Temple and Schur bounds for Cr₄ as a centred triangle

All 4 sites are Cr³⁺ (s = 3/2). H = Σ J Sᵢ·Sⱼ over 6 bonds (model values, cm⁻¹):
J = 14 on 1–4
J = 6 on 3–4
J = 5 on 2–3
J = 4 on 1–2, 1–3, 2–4
Bound E(S), the lowest energy of total spin S, and find the ground state's spin.

Bounds are rounded outwards (lower ones down, upper ones up), and the squared elements w and the terms of Schur's sum are rounded up. Errors and differences come from the printed numbers.

With S(…) summing spins, H is H₀ = 14 S₁·S₄ + 4 S(1,4)·S₂ + 5 S(1,2,4)·S₃ plus V = −S₁·S₃ + S₃·S₄. If S(1,4) and S(1,2,4) have spins a and b, H₀ has Kambe's levels ε = 5 a(a+1) − 0.5 b(b+1) + 2.5 S(S+1) − 69.375. Piece by piece,
  −S₁·S₃ ≥ −(3/2)×(3/2) = −2.25
  S₃·S₄ ≥ −(3/2)×(3/2 + 1) = −3.75
So V ≥ −2.25 − 3.75 = −6.

By Weyl, a sector's nth level is at least its nth ε − 6; ρ is this bound for n = 2. Its first Kambe state has ⟨H⟩ = η ≥ E, where each bond of V adds J × projection factors × the dot product of the groups it joins. V's squared elements w to other states follow from 6j symbols, and only nonzero ones are listed. Temple gives E ≥ η − Σw/(ρ − η) if η < ρ. The Schur complement gives E ≥ L if L < ρ and Σ w/(ε − 6 − L) ≤ η − L.

S = 0, 4 multiplets: (a, b) = (0, 3/2) at ε = −71.25, (1, 3/2) at −61.25, (2, 3/2) at −41.25, (3, 3/2) at −11.25.
  η = −71.25 + 0 + 0 = −71.25, and ρ = −67.25.
  To (1, 3/2) at −61.25: w = (−1 − 1)²×75/16 = 18.75
  Temple: E ≥ −71.25 − 18.75/4 ≥ −75.94.
  Schur: L = −74.02 works, as 18.75/6.77 ≤ 2.77 ≤ 2.77.

S = 1, 9 multiplets: (a, b) = (0, 3/2) at ε = −66.25, (1, 5/2) at −58.75, (1, 3/2) at −56.25, (1, 1/2) at −54.75, …
  η = −66.25 + 0 + 0 = −66.25, and ρ = −64.75.
  To (1, 5/2) at −58.75: w = (−1 − 1)²×9/8 = 4.5
  To (1, 3/2) at −56.25: w = (−1 − 1)²×121/48 < 10.09
  To (1, 1/2) at −54.75: w = (−1 − 1)²×25/24 < 4.167
  Temple: E ≥ −66.25 − 18.757/1.5 ≥ −78.76, worse than Weyl's −72.25.
  Schur: L = −69.21 works, as 4.5/4.46 + 10.09/6.96 + 4.167/8.46 ≤ 1.009 + 1.45 + 0.493 = 2.952 ≤ 2.96.

Diagonalization certifies −72.90222 ≤ E(0) ≤ −72.90221. Errors from that upper end, relative to η − E ≈ −71.25 + 72.90221 = 1.65221, with Schur and Ritz keeping the lowest Kambe states exactly:
  Weyl: ≥ −77.25 (263%)
  Temple: ≥ −75.94 (184%)
  1 state: ≥ −74.02 (68%), ≤ −71.25 (100%)
  2 states: ≥ −72.9112 (0.54%), ≤ −72.864 (2.3%)
  3 states: ≥ −72.90222 (<0.01%), ≤ −72.90214 (<0.01%)
Second-order perturbation theory, −71.25 − 18.75/10 ≈ −73.13, is too low by 14% of η − E.

For other spins Weyl gives E(2) ≥ −62.25 from (0, 3/2), E(3) ≥ −47.25 from (0, 3/2), E(4) ≥ −19.75 from (1, 5/2), and no less for the rest. So S = 0 is lowest, by between −69.21 + 72.90221 = 3.69221 and −66.25 + 72.90222 = 6.65222 cm⁻¹.